Extending a lower bound as orbitals are added: 7 electrons in 6 orbitals of the radical FC[SiH2]

The radical CH₄FSi (SMILES FC[SiH2]). Bond lengths in Å: Si–H6, Si–H7 1.46. We keep 7 electrons in 6 localized ROHF/cc-pVDZ orbitals of the doublet, and freeze the other 26. Filled in the mean field: 1 = p(F), 2 = σ(Si–H6), 3 = σ(Si–H7). Half filled: 4 = sp(Si). Empty: 5 = σ*(Si–H6), 6 = σ*(Si–H7).

Let a_p and b_p remove an up and a down electron from orbital p, and E_pq = a_p†a_q + b_p†b_q. Then H = Σ h_pq E_pq + ½ Σ (pq|rs) (E_pq E_rs − δ_qr E_ps) is defined by these rounded integrals, with h_pq = h_qp and (pq|rs) = (qp|rs) = (rs|pq). Any others are set to zero. That can drop small repulsion integrals, apart from their mean field, which we add to h. With that and the rounding, this H is only a model of the active space. Energies are in millihartree.
h11 = −2374, h22 = −2337, h33 = −2337, h44 = −1874, h55 = −1694, h66 = −1694, h12 = −1, h13 = −1, h14 = 6, h15 = −5, h16 = −5, h23 = −86, h24 = 5, h25 = −61, h26 = −52, h34 = 5, h35 = −52, h36 = −61, h45 = −12, h46 = −12, h56 = −77
(11|11) = 885, (11|22) = 172, (11|33) = 172, (11|44) = 179, (11|55) = 181, (11|66) = 181, (22|22) = 588, (22|33) = 267, (22|44) = 307, (22|55) = 491, (22|66) = 297, (33|33) = 588, (33|44) = 307, (33|55) = 297, (33|66) = 491, (44|44) = 412, (44|55) = 316, (44|66) = 316, (55|55) = 460, (55|66) = 312, (66|66) = 460
(14|14) = 4, (23|23) = 5, (24|24) = 23, (25|25) = 109, (26|26) = 18, (34|34) = 23, (35|35) = 18, (36|36) = 109, (45|45) = 25, (46|46) = 25, (56|56) = 21
(11|14) = −46, (11|15) = 5, (11|16) = 5, (11|24) = −8, (11|25) = 13, (11|34) = −8, (11|36) = 13, (11|45) = −7, (11|46) = −7, (22|14) = 7, (22|15) = 3, (22|16) = −3, (22|23) = 4, (22|24) = −27, (22|25) = −75, (22|26) = −9, (22|34) = 3, (22|35) = 37, (22|36) = 42, (22|45) = 42, (22|46) = −20, (22|56) = 19, (33|14) = 7, (33|15) = −3, (33|16) = 3, (33|23) = 4, (33|24) = 3, (33|25) = 42, (33|26) = 37, (33|34) = −27, (33|35) = −9, (33|36) = −75, (33|45) = −20, (33|46) = 42, (33|56) = 19, (44|14) = 12, (44|23) = 8, (44|24) = 32, (44|25) = 37, (44|26) = −3, (44|34) = 32, (44|35) = −3, (44|36) = 37, (44|45) = 5, (44|46) = 5, (44|56) = −14, (55|14) = 7, (55|23) = 3, (55|24) = −20, (55|25) = −60, (55|26) = −4, (55|34) = 5, (55|35) = 24, (55|36) = 40, (55|45) = 25, (55|46) = −10, (55|56) = 11, (66|14) = 7, (66|23) = 3, (66|24) = 5, (66|25) = 40, (66|26) = 24, (66|34) = −20, (66|35) = −4, (66|36) = −60, (66|45) = −10, (66|46) = 25, (66|56) = 11
(23|25) = 11, (23|26) = 6, (23|35) = 6, (23|36) = 11, (23|56) = 6, (24|25) = 23, (24|26) = −6, (24|34) = 9, (24|35) = −5, (24|45) = 7, (24|56) = −10, (25|26) = 9, (25|35) = −6, (25|36) = 8, (25|45) = −19, (25|56) = −5, (26|34) = −5, (26|35) = 5, (26|36) = −6, (26|45) = −9, (26|46) = 7, (26|56) = 14, (34|35) = −6, (34|36) = 23, (34|46) = 7, (34|56) = −10, (35|36) = 9, (35|45) = 7, (35|46) = −9, (35|56) = 14, (36|46) = −19, (36|56) = −5, (45|46) = −7

We have numbered the empty orbitals roughly in order of falling occupation, from a preliminary diagonalization of the whole active space. We begin with orbitals 1 to 5, dropping every term of H that has another, and then bring back orbital 6. H, E₀, the operators and the sums over orbitals always refer to the orbitals kept so far.

E₀ is the lowest energy of this finite-basis H for 7 electrons with total spin 1/2. ⟨H⟩ is linear in the moments γ_pq = ⟨E_pq⟩ and Γ(pq|rs) = ⟨E_pq E_rs⟩ − δ_qr γ_ps, the spin-free one- and two-electron reduced density matrices (RDMs). As H is real, we can take the state to be real, with γ_pq = γ_qp and Γ(pq|rs) = Γ(rs|pq) = Γ(qp|sr). Minimizing ⟨H⟩ over all values of the moments that meet a chosen set of necessary conditions is a semidefinite program, and gives a lower bound (the variational 2-RDM method, or bootstrap).

Our operators are the excitations E_pq, the triplet excitations M_pq = √6 b_p†a_q, the singlet pairs S_pq = b_q a_p + b_p a_q, the triplet pairs T_pq = √6 a_q a_p, the hole pairs S† and T†, and c_p = √2 a_p and c†. The square roots only clear fractions. Averaging a state over all directions of its spin leaves γ and Γ unchanged, so we always do so, for trial states too. Then γ and Γ determine the averages of our operators' products. Normal ordering gives
⟨E_pq†E_rs⟩ = δ_pr γ_qs + Γ(qp|rs)
⟨M_pq†M_rs⟩ = 3δ_pr γ_qs − Γ(qp|rs) − 2Γ(qs|rp)
⟨S_pq†S_rs⟩ = Γ(pr|qs) + Γ(ps|qr)
⟨T_pq†T_rs⟩ = Γ(pr|qs) − Γ(ps|qr)
For holes, add 2δ_pq w_rs + 2δ_rs w_pq − δ_ps w_rq − δ_rq w_ps to each Γ(pq|rs), where w = δ − γ.

The N-representability conditions that we impose are:
- Sum rules, two for the number of electrons and one for the total spin: Σ γ_pp = 7, Σ_r Γ(pq|rr) = 6γ_pq and Σ Γ(pq|qp) = −12.
- Box bounds: 0 ≤ γ_pp ≤ 2, 0 ≤ Γ(pp|qq) ≤ 4, and any other γ is within ±1 and Γ within ±2.
- ⟨A†A⟩ ≥ 0 for each single operator A above.
- The square O†O has ⟨O†O⟩ ≥ 0 for every real combination O of the operators in a chosen basis, so that their moment matrix ⟨A†B⟩ is positive semidefinite. It has a block for each type of operator, and the constant 1 counts as type E. Complete blocks give the P (S, T), Q (S†, T†) and G (E, M) conditions.

This H is small enough to diagonalize, so we do that first. To make a trial state, we take the main kets of the exact lowest state, and optimize and round their amplitudes. This trial state, which we don't normalize, gives an upper bound. In its kets, pq creates the singlet pair a_p†b_q† + a_q†b_p†, pp creates a_p†b_p†, and a lone p creates a_p†.
ψ = 200|11 22 33 4⟩ − 17|11 33 55 4⟩ + 5|11 33 44 5⟩ − 4|11 33 55 2⟩ − 3|11 24 33 5⟩ − 2|11 22 55 4⟩ − 2|11 23 55 4⟩ + |11 22 55 3⟩ − |11 25 33 4⟩ − |11 35 44 2⟩
Its energy is U ≈ −9949.726, and its correlation energy, counted from its first ket, is 10.7. The orbitals hold 2.00, 1.98, 2.00, 1.00 and 0.02 electrons. By the gap we mean U minus the lower bound, and by a gain or loss a rise or fall of the lower bound. We also solve with complete blocks beforehand, and use that bound and E₀ to judge our progress and decide when to stop.

We start with the operators that come nearest to annihilating ψ, those whose ⟨A†A⟩ in ψ is under 0.1 times its average over all states with this number and spin:
Block E: all but the constant, E11, E22, E33, E41, E42, E43, E44, E51, E52, E53 and E54
Block M: all but M41, M42, M43, M44, M51, M52, M53 and M54
Block S: S15, S25, S35, S44, S45, S55
Block S†: all but S45† and S55†
Block T: T15, T25, T35, T45
Block T†: all but T45†
Block c: c5
Block c†: c1†, c2†, c3†
The bound is then −10499.

At each step we look for single operators or small groups that would rule out the current minimizer, and shortlist them, mainly by cheap estimates that use ψ. We try each candidate by solving again, and keep the one that raises the bound most per operator. Those that we show or work through are picked afterwards: the winner, and a sample that favours large gains and violations. Choices are made before rounding, and ties or very near ties are broken arbitrarily. Gains, losses and computed bounds follow from the rounded gaps, so a very small gain or loss shows as zero. Moments, matrix entries, weights and other diagnostics are each rounded from unrounded values, so they can disagree in the last digits, or show as zero when small. Numbers are computed in floating point unless they are called proved. Proved bounds are rounded outwards, and the windows between them come from the printed numbers, as do percentages. By the minimizer we mean the optimal moments, taken near their analytic centre if they aren't unique.

In tables, O combines the new operators, and perhaps some already in the basis, so that its square has a negative average at the minimizer.

Steps 1 to 7, showing only what we keep:
step | gap | add | O | ⟨O†O⟩ | in ψ | gain
1 | 549 | M52 | M24 + M25 − M52 | −18 | 4.9 | 414
2 | 134.6 | M53 | M34 − M35 + M53 | −18 | 5.8 | 94.1
3 | 40.5 | S45† | S44† − 0.8 S45† | −2.6 | 0.63 | 32.4
4 | 8.08 | S55† | S22† + 0.9 S34† + 0.2 S55† | −0.081 | 0.053 | 4.11
5 | 3.97 | M54 | M25 − 0.1 M52 + 0.1 M54 | −0.011 | 0.024 | 1.14
6 | 2.827 | M44 | M25 − 0.5 M34 − 0.1 M44 − 0.1 M52 | −0.020 | 0.027 | 1.089
7 | 1.738 | M42 | M35 + 0.7 M25 − 0.07 M42 − 0.05 M52 | −0.0086 | 0.0089 | 0.625

With 7 operators added, the gap is 1.113. We stop here, and accept this gap against the 0.449 that complete blocks would leave. We try removing each operator in turn, and drop 27 that add little. We keep these, with a gap of 1.134:
Complete blocks: S†
Block E: E32, E45, E55
Block M: all but M11, M12, M13, M14, M15, M21, M31, M41, M43 and M51
Block S: S25, S35, S44, S45, S55
Block T†: all but T45†

The sum-of-squares certificate for the conditions that we chose, rounded to rational numbers and verified in exact arithmetic, proves E₀ ≥ −9950.861.

With the trial state, we have proved −9950.861 ≤ E₀ ≤ −9949.726, a window of 1.135, or 11% of ψ's correlation energy. Our earlier diagonalization gave E₀ ≈ −9949.800, so the lower bound is off by 1.061 and the upper by 0.074.

Now bring back orbital 6, σ*(Si–H7). That can lower E₀, so the last lower bound need not hold.

As before, we first diagonalize H, solve with complete blocks, and make a trial state:
ψ = 200|11 22 33 4⟩ − 17|11 22 66 4⟩ − 17|11 33 55 4⟩ + 5|11 22 44 6⟩ + 5|11 33 44 5⟩ − 4|11 22 66 3⟩ − 4|11 33 55 2⟩ − 2|11 22 34 6⟩ + 2|11 22 35 6⟩ − 2|11 22 55 4⟩ − 2|11 22 56 4⟩ − 2|11 23 55 4⟩ − 2|11 23 66 4⟩ − 2|11 24 33 5⟩ + 2|11 26 33 5⟩ − 2|11 33 56 4⟩ − 2|11 33 66 4⟩ + |11 23 56 4⟩ − |11 26 44 3⟩ − |11 35 44 2⟩ + |11 55 66 4⟩
Its energy is U ≈ −9960.958, and its correlation energy, counted from its first ket, is 22. The orbitals hold 2.00, 1.98, 1.98, 1.00, 0.02 and 0.02 electrons.

With the basis that we have, the bound is −14058.

No operator in the basis acts on the new orbital yet. So for as long as box bounds account for over 30% of the gap, we try whole classes of operators that do, and keep the class that gains most per operator if it closes at least a fifth of the gap. The gap is 4097.
The off-diagonal moments that lower the minimizer's energy most, relative to ψ, are Γ(33|36) = 2 (0.01 in ψ; coefficient −150 in ⟨H⟩, counting every term with this moment), Γ(36|66) = 2 (0.00 in ψ; coefficient −120 in ⟨H⟩), Γ(36|36) = −2 (−0.17 in ψ; coefficient 109 in ⟨H⟩) and Γ(22|36) = −2 (0.02 in ψ; coefficient 84 in ⟨H⟩).
add | gain
E16, E26, E36, E46, E56 | 584
E16, E26, E36, E46, E56, E61, E62, E63, E64, E65, E66 | 1671
E61, E62, E63, E64, E65 | 487
M16, M26, M36, M46, M56 | 2549
M16, M26, M36, M46, M56, M61, M62, M63, M64, M65, M66 | 3952
M61, M62, M63, M64, M65 | 2106
S16, S26, S36, S46, S56, S66 | 1517
S16†, S26†, S36†, S46†, S56†, S66† | 3109
T16, T26, T36, T46, T56 | 188
T16†, T26†, T36†, T46†, T56† | 206
We keep S16†, S26†, S36†, S46†, S56† and S66†.

The dual solution is a certificate: it writes ⟨H⟩ as the bound plus nonnegative terms, such as weighted squares. A term's slack is its value in ψ, so the slacks add up to the gap and show where the bound, or ψ, falls short. In a tight certificate, an operator's square can therefore have a large weight only if the operator nearly annihilates ψ. A certificate's split into squares isn't unique, so squares that we quote in different places can come from different splits.

The gap is 988.
Terms with most slack, taking at most one from each block: 52(2 + Γ(33|46)) has 104; 50(2 − Γ(23|36)) has 100.
Off the diagonal, the energy is lowered most by Γ(33|46) = −2 (0.00 in ψ; coefficient 84 in ⟨H⟩), Γ(36|66) = 1.32 (0.00 in ψ; coefficient −120 in ⟨H⟩), γ56 = 1 (0.00 in ψ; coefficient −154 in ⟨H⟩) and Γ(33|36) = 0.99 (0.01 in ψ; coefficient −150 in ⟨H⟩).
add | gain
E16, E26, E36, E46, E56 | 213
E16, E26, E36, E46, E56, E61, E62, E63, E64, E65, E66 | 544
E61, E62, E63, E64, E65 | 125
M16, M26, M36, M46, M56 | 693
M16, M26, M36, M46, M56, M61, M62, M63, M64, M65, M66 | 941
M61, M62, M63, M64, M65 | 582
S16, S26, S36, S46, S56, S66 | 236
T16, T26, T36, T46, T56 | 8
T16†, T26†, T36†, T46†, T56† | 638
We keep M16, M26, M36, M46 and M56.

The gap is 295.3.
Off the diagonal, the energy is lowered most by γ56 = 1 (0.00 in ψ; coefficient −154 in ⟨H⟩), Γ(33|36) = 0.97 (0.01 in ψ; coefficient −150 in ⟨H⟩) and Γ(36|66) = 1.15 (0.00 in ψ; coefficient −120 in ⟨H⟩).
add | gain
E16, E26, E36, E46, E56 | 98.5
E16, E26, E36, E46, E56, E61, E62, E63, E64, E65, E66 | 216.3
E61, E62, E63, E64, E65 | 95.0
M61, M62, M63, M64, M65 | 145.0
M61, M62, M63, M64, M65, M66 | 248.2
S16, S26, S36, S46, S56, S66 | 213.7
T16, T26, T36, T46, T56 | 1.3
T16†, T26†, T36†, T46†, T56† | 163.6
We keep M61, M62, M63, M64, M65 and M66.

If a square averages to −v at the minimizer, forcing it up to zero should raise the bound by about kv²/2, where k is its stiffness. A new operator often gains more than that, since it allows other squares too. One extra solve gives the stiffness of every square: 1/k = gᵀ(∇²Φ)⁻¹g, where g is the gradient of that average with respect to the independent moments, and Φ = −μ Σ log det is the interior-point solver's barrier, summed over the blocks and scalar inequalities, at the central path's point with μ = gap/200.

Step 1. The gap is 47.1. We try 31 candidates, and show 9.
(a) The minimizer has Γ(11|36) = 0.84 (0.02 in ψ; coefficient 26 in ⟨H⟩) and Γ(13|61) = −0.76 (−0.01 in ψ; coefficient 0 in ⟨H⟩). For A = T13† and B = T16†,
⟨A†A⟩ = 6 − 3γ11 − 3γ33 + Γ(11|33) − Γ(13|31) = 0.00
⟨A†B⟩ = −3γ36 + Γ(11|36) − Γ(13|61) = 1.35, ⟨B†B⟩ = 6 − 3γ11 − 3γ66 + Γ(11|66) − Γ(16|61) = 0
So O = A − B has ⟨O†O⟩ = −2.7, against 0 in ψ.
Adding T16† would give the enlarged matrix the lowest eigenvalue −1.5, whose eigenvector's square has stiffness 18, which suggests a gain of 20. It gains 18.3.
(b) The minimizer has Γ(13|61) = −0.76 (−0.01 in ψ; coefficient 0 in ⟨H⟩), γ33 = 1.88, γ36 = 0.08, γ66 = 0.11, Γ(13|31) = −1.88 and Γ(16|61) = −0.11. For O = E13 + E16,
⟨O†O⟩ = [γ33 + Γ(13|31)] + [γ66 + Γ(16|61)] + 2[γ36 + Γ(13|61)] = 0.00 + 0.00 − 1.36 = −1.36, against 0 in ψ.
Adding E13 and E16 would give eigenvalue −0.67 and stiffness 71, so we expect 16. They gain 14.9, and separately they gain 0.0 and 0.1.
Gains from other candidates: M11 → 18.3; M13 → 14.9; M14 → 3.5; S22 → 5.0; S46 → 2.8; T26† → 0.8; T46† → 7.1.
We keep T16†, which puts a triplet pair into p(F) and σ*(Si–H7). Since T16† puts an electron into the nearly full p(F), it nearly annihilates ψ, and its square averages to about 0 there. The new certificate has T16† in the square of T16† − 0.17 T13† − 0.09 T14† + 0.03 T15† + …, with weight 55, and its cross terms with T16† supply −10 of the coefficient −14 of Γ(11|46) in ⟨H⟩.

Step 2. The gap is 28.80. We try 30 candidates, and show 9.
Slack in each block or other part of the certificate, leaving out any that rounds to zero: box bounds 0.6, single operators 1.5, M 18.3, S 1.4, S† 6.5, T† 0.5.
Terms with most slack: the square of M25 + 0.68 M36 − 0.45 M46 − 0.42 M35 + … with weight 25 has 7; the square of S33† + 0.68 S22† − 0.46 S36† + 0.35 S26† + … with weight 59 has 3.7.
(a) The minimizer has Γ(25|25) = −0.29 (−0.17 in ψ; coefficient 109 in ⟨H⟩), Γ(22|22) = 1.90 and Γ(55|55) = 0.005. For O = S55 + 0.2 S22,
⟨O†O⟩ = 2Γ(55|55) + 0.08Γ(22|22) + 0.8Γ(25|25) = 0.010 + 0.152 − 0.232 = −0.070, against 0.056 in ψ.
Adding S22 would give eigenvalue −0.091 and stiffness 840, so we expect 3.5. It gains 3.83.
(b) The minimizer has Γ(26|45) = 0.25 (0.02 in ψ; coefficient −18 in ⟨H⟩), Γ(26|62) = −0.074 (−0.02 in ψ; coefficient 18 in ⟨H⟩), γ44 = 1.01, γ66 = 0.074 and Γ(45|54) = −0.02. For O = E26 − 0.2 E54,
⟨O†O⟩ = [γ66 + Γ(26|62)] + 0.04[γ44 + Γ(45|54)] − 0.4Γ(26|45) = 0.000 + 0.040 − 0.100 = −0.060, against 0.033 in ψ.
Adding E26 and E54 would give eigenvalue −0.062 and stiffness 330, so we expect 0.63. They gain 1.00, and separately they gain 0.22 and 0.00.
(c) The minimizer has γ66 = 0.07 (0.02 in ψ) and Γ(33|46) = −0.06 (0.00 in ψ; coefficient 84 in ⟨H⟩). For A = T34† and B = T36†,
⟨A†A⟩ = 6 − 3γ33 − 3γ44 + Γ(33|44) − Γ(34|43) = 0.01
⟨A†B⟩ = −3γ46 + Γ(33|46) − Γ(34|63) = −0.09, ⟨B†B⟩ = 6 − 3γ33 − 3γ66 + Γ(33|66) − Γ(36|63) = 0.01
So O = A + B has ⟨O†O⟩ = −0.16, against 0.018 in ψ.
Adding T36† would give eigenvalue −0.14 and stiffness 92, so we expect 0.90. It gains 2.68.
Gains from other candidates: E56 → 0.20; E66 → 2.52; M43 → 3.58; S34 → 0.29; S66 → 3.03; T26† → 0.70.
We keep S22, which takes a singlet pair from σ(Si–H6). To see why S55 and S22 go together, note that S55|11 33 55 4⟩ = S22|11 22 33 4⟩. These kets have amplitudes −17 and 200 in ψ, so they cancel in S55 + 0.085 S22. Its square averages to 0.0028 in ψ, against 0.031 for S55 alone. The new certificate has S22 in the square of S55 − 0.8 S25 + 0.43 S45 + 0.15 S22 + …, with weight 39, and its cross terms with S22 supply 23 of the coefficient 109 of Γ(25|25) in ⟨H⟩.

Step 3. The gap is 24.97. We try 30 candidates, and show 7.
(a) The minimizer has Γ(22|66) = 0.092 (0.03 in ψ), Γ(33|33) = 1.907 (1.98 in ψ), Γ(22|22) = 1.920 (1.98 in ψ), γ22 = 1.939, γ33 = 1.931, γ66 = 0.065, Γ(22|33) = 3.806, Γ(33|66) = 0 and Γ(66|66) = 0. For O = E66 − 0.8 E22 + 0.8 E33,
⟨O†O⟩ = [γ66 + Γ(66|66)] + 0.64[γ22 + Γ(22|22)] + 0.64[γ33 + Γ(33|33)] − 1.6Γ(22|66) + 1.6Γ(33|66) − 1.28Γ(22|33) = 0.065 + 2.470 + 2.456 − 0.147 + 0.000 − 4.872 = −0.028, against 0.027 in ψ.
Adding E22, E33 and E66 would give eigenvalue −0.078 and stiffness 960, so we expect 2.9. They gain 7.02, and separately they gain 0.00, 0.00 and 0.85.
(b) The minimizer has Γ(24|35) = 0.38 (0.01 in ψ; coefficient −10 in ⟨H⟩). For A = M25, B = M33, C = M43 and D = M52,
⟨A†A⟩ = 3γ55 − 2Γ(22|55) − Γ(25|52) = 0.164
⟨A†B⟩ = −2Γ(23|35) − Γ(25|33) = −0.023, ⟨B†B⟩ = 3γ33 − 3Γ(33|33) = 0.07
⟨A†C⟩ = −2Γ(24|35) − Γ(25|34) = −0.50, ⟨B†C⟩ = −3Γ(33|34) = −0.20, ⟨C†C⟩ = 3γ33 − 2Γ(33|44) − Γ(34|43) = 2.85
⟨A†D⟩ = −3Γ(25|25) = 0.76, ⟨B†D⟩ = −2Γ(23|35) − Γ(25|33) = −0.02, ⟨C†D⟩ = −2Γ(23|45) − Γ(25|43) = −0.06, ⟨D†D⟩ = 3γ22 − 2Γ(22|55) − Γ(25|52) = 5.81
So O = A + 0.5B + 0.2C − 0.1D has ⟨O†O⟩ = −0.057, against 0.12 in ψ.
Adding M43 would give eigenvalue −0.11 and stiffness 210, so we expect 1.3. It gains 3.22.
Gains from other candidates: E46 and E66 → 2.33; S34 → 0.25; S46 → 0.73; S66 → 3.19; T36† → 2.17.
We keep M43, which moves an electron from σ(Si–H7) to sp(Si) and flips its spin.

Step 4. The gap is 21.75. We try 31 candidates, and show 12.
(a) The minimizer has Γ(46|46) = −0.14 (0.00 in ψ; coefficient 25 in ⟨H⟩), Γ(44|44) = 0.06 and Γ(66|66) = 0. For O = S66 + 0.8 S44,
⟨O†O⟩ = 2Γ(66|66) + 1.28Γ(44|44) + 3.2Γ(46|46) = 0.00 + 0.08 − 0.45 = −0.37, against 0.035 in ψ.
Adding S66 would give eigenvalue −0.23 and stiffness 80, so we expect 2.1. It gains 2.87.
(b) The minimizer has Γ(24|55) = 0.029 (0.003 in ψ; coefficient −40 in ⟨H⟩), Γ(25|54) = −0.027 (−0.002 in ψ; coefficient −38 in ⟨H⟩), Γ(22|55) = 0.002, Γ(25|52) = 0.002, Γ(44|55) = 0.02 and Γ(45|54) = −0.01. For O = T25 − 0.7 T45,
⟨O†O⟩ = [Γ(22|55) − Γ(25|52)] + 0.49[Γ(44|55) − Γ(45|54)] − 1.4[Γ(24|55) − Γ(25|54)] = 0.000 + 0.015 − 0.078 = −0.063, against 0.010 in ψ.
Adding T25 and T45 would give eigenvalue −0.042 and stiffness 160, so we expect 0.14. They gain 0.35.
Gains from other candidates: E22, E33 and E66 → 6.87; E26 → 0.09; E46 → 0.35; E46 and E53 → 0.80; E65 → 0.22; E66 → 0.90; S26 → 0.33; T25, T45 and T56 → 0.39; T36† → 2.08; T45† → 0.08.
We keep S66, which takes a singlet pair from σ*(Si–H7). Since S66 takes an electron from the nearly empty σ*(Si–H7), it nearly annihilates ψ, and its square averages to only 0.031 there. The new certificate has S66 in the square of S66 + 0.38 S45 + 0.34 S25 + 0.06 S22 + …, with weight 44, and its cross terms with S66 supply 10 of the coefficient 18 of Γ(26|26) in ⟨H⟩.

Step 5. The gap is 18.88. We try 30 candidates.
Terms with most slack: the square of M25 + M36 − 0.44 M26 − 0.37 M35 + … with weight 32 has 5.2; the square of S66 + 0.52 S55 + 0.48 S45 + 0.2 S44 + … with weight 40 has 1.8.
Off the diagonal, the energy is lowered most by Γ(33|46) = −0.11 (0.00 in ψ; coefficient 84 in ⟨H⟩), Γ(22|45) = −0.11 (0.00 in ψ; coefficient 84 in ⟨H⟩) and Γ(36|36) = −0.24 (−0.17 in ψ; coefficient 109 in ⟨H⟩).
As a check, we then solve for each operator not yet in block S, with these gains: S11 → 0.00; S12 → 0.00; S13 → 0.00; S14 → 0.00; S15 → 0.01; S16 → 0.00; S23 → 0.22; S24 → 0.84; S26 → 0.62; S33 → 3.09; S34 → 0.35; S36 → 2.13; S46 → 0.87; S56 → 0.12.
The best of these is also the best of our candidates. We keep S33, which takes a singlet pair from σ(Si–H7). Note that S66|11 22 66 4⟩ = S33|11 22 33 4⟩. These kets have amplitudes −17 and 200 in ψ, so they cancel in S66 + 0.085 S33. Its square averages to 0.0028 in ψ, against 0.031 for S66 alone. The new certificate has S33 in the square of S66 + 0.31 S25 + 0.3 S55 + 0.11 S33 + …, with weight 67, and its cross terms with S33 supply 29 of the coefficient 109 of Γ(36|36) in ⟨H⟩.

Steps 6 to 12, showing only what we keep:
step | gap | add | O | ⟨O†O⟩ | in ψ | gain
6 | 15.79 | S36 | S36 − S66 − 0.1 S33 | −0.054 | 0.0046 | 1.44
7 | 14.35 | S46 | S46 + 0.9 S66 + 0.1 S33 | −0.062 | 0.010 | 0.93
8 | 13.42 | T36† | T36† + 0.9 T34† | −0.050 | 0.014 | 0.56
9 | 12.86 | S56 | S44 − S56 | −0.18 | 0.007 | 0.81
10 | 12.05 | S34 | S36 + 0.3 S46 + 0.1 S34 | −0.0037 | 0.012 | 0.46
11 | 11.59 | S24 | S25 + 0.3 S45 + 0.1 S24 | −0.0049 | 0.012 | 0.41
12 | 11.18 | E25, E36, E63 | E45 + 0.8 E36 + 0.7 E25 + 0.3 E63 | −0.14 | 0.12 | 1.02

With 31 operators added, the gap is 10.16. We stop here to keep the program small. We try removing each operator in turn, and drop E32, E55, M33, M45 and M61, which add little. The gap is then 10.44.

The sum-of-squares certificate for the conditions that we chose, rounded to rational numbers and verified in exact arithmetic, proves E₀ ≥ −9971.40. These are some of its main squares:
weight | operator | slack
114 | M25 − 0.16 M23 − 0.11 M26 − 0.09 M52 + … | 1.8
92 | M36 − 0.18 M32 − 0.17 M35 − 0.09 M63 + … | 1.6
84 | S36† − 0.58 S33† + 0.24 S34† + 0.14 S26† + … | 0.2
53 | S22† + 0.24 S35† + 0.2 S44† + 0.12 S33† + … | 0.3
32 | S66 + 0.69 S55 + 0.45 S46 + 0.34 S56 + … | 0.3
Note that M25|11 33 55 4⟩ = −M52|11 22 33 4⟩. These kets have amplitudes −17 and 200 in ψ, so they cancel in M25 − 0.085 M52. Its square averages to 0.0051 in ψ, against 0.048 for M25 alone.

With the trial state, we have proved −9971.40 ≤ E₀ ≤ −9960.95, a window of 10.45, or 48% of ψ's correlation energy. Our earlier diagonalization gave E₀ ≈ −9961.45, so the lower bound is off by 9.95 and the upper by 0.50.

Here is a summary, with the gaps that complete blocks would leave, alone and with the T1 and T2 conditions (⟨O†O + OO†⟩ ≥ 0 for every cubic O):
orbitals | operators kept | gap | with P, Q and G | with T1 and T2 too
5 | 47 | 1.134 | 0.449 | 0.074
6 | 73 | 10.44 | 4.09 | 0.661